Bounding an observable with 2-RDM conditions: one C–C π bond and one C–C σ bond of cyanoacetylene

Cyanoacetylene (C₃HN, SMILES C#CC#N, with its heavy atoms numbered from the left). Bond lengths in Å: C1–C2 1.20; C2–C3 1.36. We keep 4 electrons in 6 localized RHF/cc-pVDZ orbitals, and freeze the other 22. Filled in the mean field: 1 = σ(C2–C3), 2 = π(C1–C2). Empty: 3 = π*(C1–C2), 4 = σ*(C2–C3), 5 = outer π(C1–C2), 6 = outer σ(C1–C2–C3). Outer orbitals lie beyond the valence shells.

H = Σ h_pq E_pq + ½ Σ (pq|rs)(E_pq E_rs − δ_qr E_ps), where E_pq = a_p†a_q + b_p†b_q, and a and b annihilate up and down electrons. Our bounds are for this finite model, defined by these rounded integrals, with h_pq = h_qp, (pq|rs) = (qp|rs) = (rs|pq) and all others zero. Repulsion integrals under 12 were replaced by their mean field. All energies are in millihartree.
h11 = −2473, h22 = −1691, h33 = −1332, h44 = −1217, h55 = −766, h66 = −706, h14 = −129, h16 = 164, h23 = 242, h25 = 215, h35 = −137, h46 = −47
(11|11) = 748, (11|22) = 386, (11|33) = 404, (11|44) = 715, (11|55) = 364, (11|66) = 463, (22|22) = 475, (22|33) = 483, (22|44) = 402, (22|55) = 395, (22|66) = 411, (33|33) = 518, (33|44) = 423, (33|55) = 399, (33|66) = 408, (44|44) = 737, (44|55) = 378, (44|66) = 459, (55|55) = 370, (55|66) = 373, (66|66) = 428
(12|12) = 24, (13|13) = 27, (14|14) = 156, (16|16) = 48, (23|23) = 134, (24|24) = 16, (25|25) = 58, (26|26) = 47, (34|34) = 28, (35|35) = 56, (36|36) = 21, (46|46) = 20, (56|56) = 35
(11|16) = −115, (11|23) = −127, (11|25) = −66, (11|35) = 65, (11|46) = −26, (22|14) = 72, (22|16) = −15, (22|23) = −12, (22|25) = −83, (22|35) = 18, (33|14) = 83, (33|16) = −24, (33|25) = −101, (33|35) = 17, (44|16) = −103, (44|23) = −131, (44|25) = −82, (44|35) = 76, (44|46) = −27, (55|14) = 59, (55|16) = −13, (55|23) = −39, (55|25) = −50, (55|35) = 25, (66|14) = 52, (66|16) = −30, (66|23) = −69, (66|25) = −49, (66|35) = 30
(12|13) = −24, (12|24) = 15, (12|26) = 18, (12|34) = −23, (12|36) = −12, (12|56) = 17, (13|24) = −18, (13|26) = −19, (13|34) = 26, (13|45) = 13, (13|56) = −16, (14|23) = −37, (14|25) = −35, (14|35) = 37, (14|46) = −26, (16|23) = 16, (16|25) = 16, (16|35) = −18, (16|46) = 17, (23|35) = −70, (24|34) = −19, (25|35) = −18, (26|34) = −18, (26|36) = −17, (26|56) = 32, (34|45) = 15, (34|56) = −14, (36|56) = −15

We want two-sided bounds on A = n3 + n4 + n5 + n6, the number of electrons excited into π*(C1–C2), σ*(C2–C3), outer π(C1–C2) and outer σ(C1–C2–C3), in the lowest singlet. Which conditions matter for it? The variational 2-RDM (two-electron reduced density matrix) lower bound, or bootstrap, is a semidefinite program. Its unknowns are the one- and two-body moments (expectation values), and it minimizes ⟨H⟩ under conditions that the true state meets. The moments that it finds, the minimizer, need not be those of any state. They can be taken real, and averaged over spin rotations and the changes of orbitals' signs that leave H unchanged. We start with the sum rules ⟨N⟩ = 4, ⟨E_pq N⟩ = 4⟨E_pq⟩ and ⟨S²⟩ = 0, and with ⟨O†O⟩ ≥ 0 for every O that removes two electrons (the P condition), adds two (Q) or moves one (G). To bound A, we minimize ⟨A⟩ or ⟨−A⟩ instead, with the ceiling ⟨H⟩ ≤ −5648.14, which is just above the energy of CISD (up to two electrons moved from 220000). We build several such CI states with the help of the exact eigenvector, and pick one with a small error. At each step we try further conditions, going on to larger ones, up to a limit, if none gains much. We shortlist them by their results, and from that list keep the cheapest that narrows the range at least half as much as the best. Tables also give the gain in the energy bound.

For orbital 1, say, α1 = a1†a1, β1 = b1†b1, α1′ = 1 − α1, n1 = E11, m1 = 2 − n1, S1 is its spin, and z1, s1 and d1 project on zero, single and double occupation. A configuration lists the number of electrons in each orbital. We compare with a trial state, here the lowest singlet eigenvector, at −5648.662. Its main configurations, with their weights rounded down, are 220000 96.8%, 202000 2.3%, 020200 0.34%, 111100 0.12%, 111001 0.07%, 110110 0.07%. Numbers are computed in floating point unless they are called proved. Proved bounds are rounded outwards. Unproved energies and gains can be off by 1 in their last digit, as we round them so that they add up. Working uses the printed numbers, an expectation value given without working uses the unrounded moments, and a 0 may be a small number rounded.

The trial state has ⟨A⟩ = 0.0631. Adding λA to H, made Hermitian, would change its energy by λ⟨A⟩ − ½χλ² to second order, with χ = 0.241 per hartree. So actual states with a small extra energy g can shift ⟨A⟩ by about √(2χg). P, Q and G bound the energy by −5650.598, which is g = 2.458 below the ceiling, and that suggests a range of ±0.0344. Diagonalizing H + λA for all λ shows that actual singlet states within that g shift it by −0.0294 and +0.0396 at most.

Step 1. The range is 0.0361 to 0.1063, a width of 0.0702. We always look at the end that is further from the trial state's value. Here that is the upper end, the minimizer of ⟨−A⟩. We show a few of the moments, rounded, in units of 10⁻⁵. We mostly pick ones that differ a lot from the trial state's, or that A or a test below depends on.
moment | meaning | trial state | minimizer
d6 | outer σ(C1–C2–C3) doubly occupied | 54 | 131
m2 | holes in π(C1–C2) | 5253 | 9252
n3 | electrons in π*(C1–C2) | 4946 | 8750
n4 | electrons in σ*(C2–C3) | 906 | 1216
n5 | electrons in outer π(C1–C2) | 253 | 351
m1n4 | holes in σ(C2–C3) times electrons in σ*(C2–C3) | 1603 | 2296
E32² | a pair from π(C1–C2) to π*(C1–C2) | −30292 | −40208
Against the trial state, the minimizer changes the terms of H that move no electrons by +21.65. Among the others, it saves most on moving a pair from π(C1–C2) to π*(C1–C2) (−13.29).

To find the numbered tests, we scan thousands of simple inequalities at the minimizer, and pick a few that it breaks, favouring short ones with a large estimated gain.

(1) X = m1 − n4, or 2 less the electrons in σ(C2–C3) and σ*(C2–C3), takes integer values, so X² ≥ X.
⟨X⟩ = ⟨m1 − n4⟩ = 1379 − 1216 = 163
⟨X²⟩ = ⟨m1 + n4 + 2 z1 + 2 d4 − 2 m1n4⟩ = 1379 + 1216 + 2(563) + 2(505) − 2(2296) = 139
⟨½X(X − 1)⟩ = ½(139) − ½(163) = −12, which is impossible. The trial state gives 37.

(2) W = 2 S2·S6 + S1·S6 vanishes unless outer σ(C1–C2–C3) has an unpaired electron. If only orbital 2 has one too, W ≥ −3/2, and if only 1 has, W ≥ −¾. If both have, W is ¾ in the quartet and −¾ ± ½√3 in the doublets. So, rounding down, W ≥ −(13/8) s6.
⟨(13/8) s6 + 2 S2·S6 + S1·S6⟩ = (13/8)(51) + 2(−77) + (−15) ≈ −86, which is impossible. The trial state gives 18.1.

(3) The spin of π(C1–C2) can couple to outer σ(C1–C2–C3) only while that holds one electron, and S2·S6 is −¾ in a singlet and ¼ in a triplet. So S2·S6 ≥ −¾ s6.
⟨¾ s6 + S2·S6⟩ = ¾(51) + (−77) ≈ −39, which is impossible. The trial state gives 17.9.

Erdahl's T1 condition is ⟨O†O + OO†⟩ ≥ 0 for any sum O of products of three annihilators. The three-body terms cancel. T2 is like T1, but for products of a creator followed by two annihilators. Braces limit O to some orbitals. Three sets in braces give the orbitals for each of O's three factors. Doublet or quartet limits O to that spin. We can ask that a few orbitals have a positive reduced density matrix, with only the electron numbers and spins that the other orbitals can complete. Its higher moments are new unknowns, shared with any other condition on those orbitals. The Brillouin conditions are ⟨[H, E_pq]⟩ = 0, which holds in any eigenstate.
A condition's cost is its number of Lagrange multipliers: one for an equation or inequality, and r(r + 1)/2 for each spin block with r rows, which makes 2034 for P, Q and G.
To search for good orbitals for a type of condition, we estimate the gains of many choices for the end that we look at, solve with up to three of the most promising, and list the best for that end. Other candidates may just take the orbitals of a numbered test. In all we solve with 15 conditions, and list 10.
condition | cost | energy gain | least ⟨A⟩ | greatest ⟨A⟩ | width
(3) alone | 1 | 0.091 | 0.0364 | 0.1053 | 0.0689
(2) alone | 1 | 0.165 | 0.0368 | 0.1047 | 0.0679
density matrix of {2,6} | 15 | 0.091 | 0.0364 | 0.1053 | 0.0689
Brillouin conditions | 15 | 0.000 | 0.0361 | 0.1063 | 0.0702
(1) for every choice of orbitals | 15 | 0.004 | 0.0361 | 0.1062 | 0.0701
density matrix of {1,4} | 15 | 0.004 | 0.0361 | 0.1062 | 0.0701
T1 on {1,4,6} | 37 | 0.208 | 0.0368 | 0.1041 | 0.0673
density matrix of {1,4,6} | 91 | 0.424 | 0.0377 | 0.1013 | 0.0636
density matrix of {1,2,6} | 91 | 0.299 | 0.0375 | 0.1035 | 0.0660
doublet T2 on {1,4,6}†{2,3,5}{2,3,5} | 378 | 0.361 | 0.0373 | 0.1017 | 0.0644
The Brillouin conditions close 0% of the energy gap, and 0% of the range. We keep the density matrix of {1,4,6}.

Step 2. We look at the upper end, the minimizer of ⟨−A⟩.
moment | meaning | trial state | minimizer
d6 | outer σ(C1–C2–C3) doubly occupied | 54 | 88
m2 | holes in π(C1–C2) | 5253 | 8770
n3 | electrons in π*(C1–C2) | 4946 | 8323
n4 | electrons in σ*(C2–C3) | 906 | 1192
n5 | electrons in outer π(C1–C2) | 253 | 356
With K = n3 + n4 + n5 + n6 electrons excited, ⟨K(K − 1)⟩/⟨K⟩ would be 1 for double excitations alone. It is 1.01 in the trial state and 1.17 in the minimizer, whose excitations come in larger bunches.

(4) W = S2·S6 − S3·S6 vanishes unless outer σ(C1–C2–C3) has an unpaired electron. If only orbital 2 has one too, W ≥ −¾, and if only 3 has, W ≥ −¼. If both have, W is 0 in the quartet and ±½√3 in the doublets. So, rounding down, W ≥ −⅞ s6.
⟨⅞ s6 + S2·S6 − S3·S6⟩ = ⅞(88) + (−85) − 25 = −33, which is impossible. The trial state gives 16.3.

(5) This tests the amplitude for moving a pair from π(C1–C2) to π*(C1–C2) with the T2 operators u = b4†a1a4, v = b3†a2a4 and w = b2†a3a4, writing (u,v) for ⟨u†v + vu†⟩.
(u,u) = ⟨α1α4β4′ + α1′α4′β4⟩ = ⟨½ n4 − d4 + ⅔ S1·S4⟩ = ½(1192) − 533 + ⅔(−64) ≈ 20.3
(v,v) = ⟨α2β3′α4 + α2′β3α4′⟩ = ⟨½ n4 + ¼ m2n3 − ¼ m2n4 − ¼ n3n4 + ⅓ S2·S3 + ⅓ S2·S4 + ⅓ S3·S4⟩ = ½(1192) + ¼(16501) − ¼(860) − ¼(672) + ⅓(−51) + ⅓(−6) + ⅓(−35) ≈ 4308
(w,w) = ⟨β2′α3α4 + β2α3′α4′⟩ = ⟨1 − ½ m2 − ½ n3 − ½ n4 + ¼ m2n3 + ¼ m2n4 + ¼ n3n4 + ⅓ S2·S3 + ⅓ S2·S4 + ⅓ S3·S4⟩ = 100000 − ½(8770) − ½(8323) − ½(1192) + ¼(16501) + ¼(860) + ¼(672) + ⅓(−51) + ⅓(−6) + ⅓(−35) ≈ 95335
(u,v) = ⟨−a2†b4†b3a1⟩ = ⟨−⅓ E21E43 − ⅙ E41E23⟩ = −⅓(2328) − ⅙(−1091) ≈ −594
(u,w) = ⟨−a3†b4†b2a1⟩ = ⟨−⅓ E31E42 − ⅙ E41E32⟩ = −⅓(4446) − ⅙(4105) ≈ −2166
(v,w) = ⟨−a3†b3†b2a2⟩ = ⟨−½ E32²⟩ = −½(−39310) = 19655
For O = 15u + 6v − w, (O,O) = 225(20.3) + 36(4308) + 95335 + 180(−594) − 30(−2166) − 12(19655) = −22809.5, which is impossible. The trial state gives 10953.

T2′ extends T2 by letting each of its two squares add its own single annihilators, on any of the same orbitals, to O. The stability condition is ⟨[O†, [H, O]]⟩ ≥ 0 for every combination O of the E_pq, which keeps N and S and so can't lower the energy.
We solve with 19 conditions, and list 10. From a long list like this one we also drop some at random, but never the best of all for that end.
condition | cost | energy gain | least ⟨A⟩ | greatest ⟨A⟩ | width
(5) alone | 1 | 0.060 | 0.0377 | 0.0968 | 0.0591
Brillouin conditions | 15 | 0.000 | 0.0377 | 0.1013 | 0.0636
density matrix of {2,3,6} | 91 | 0.069 | 0.0382 | 0.1008 | 0.0626
T2 on {2,3,4}†{4}{1,2,3} | 216 | 0.431 | 0.0398 | 0.0960 | 0.0562
doublet T1 on {1,4}{1,2,4}{2,3,4,5,6} | 528 | 0.274 | 0.0387 | 0.0973 | 0.0586
T2′ on {1,2,6} | 606 | 0.064 | 0.0380 | 0.1007 | 0.0627
stability condition | 666 | 0.000 | 0.0377 | 0.1013 | 0.0636
T1 on {1,2,3,4,6} | 875 | 0.411 | 0.0396 | 0.0957 | 0.0561
quartet T2 on {1,2,3,4,5,6}†{1,3,4,6}{2,3,4,6} | 1830 | 1.246 | 0.0457 | 0.0850 | 0.0393
T2 on {1,2,3,4,5}†{1,4}{2,3,4} | 1865 | 0.689 | 0.0416 | 0.0930 | 0.0514
We keep quartet T2 on {1,2,3,4,5,6}†{1,3,4,6}{2,3,4,6}.

For comparison, we add whole conditions to P, Q and G in place of ours.
condition | cost | energy gap | width | width with the Brillouin conditions too
all of T1 | 2695 | 0.707 | 0.0490 | 0.0489
all of T2′ | 30201 | 0.010 | 0.0320 | 0.0320

For the conditions that we kept, the Lagrange multipliers write A and −A as constants plus terms with nonnegative expectation values (sum-of-squares certificates, too long to print). Rounding them and the trial state, checking in exact arithmetic and rounding the result outwards proves 0.0457 ≤ ⟨A⟩ ≤ 0.0850.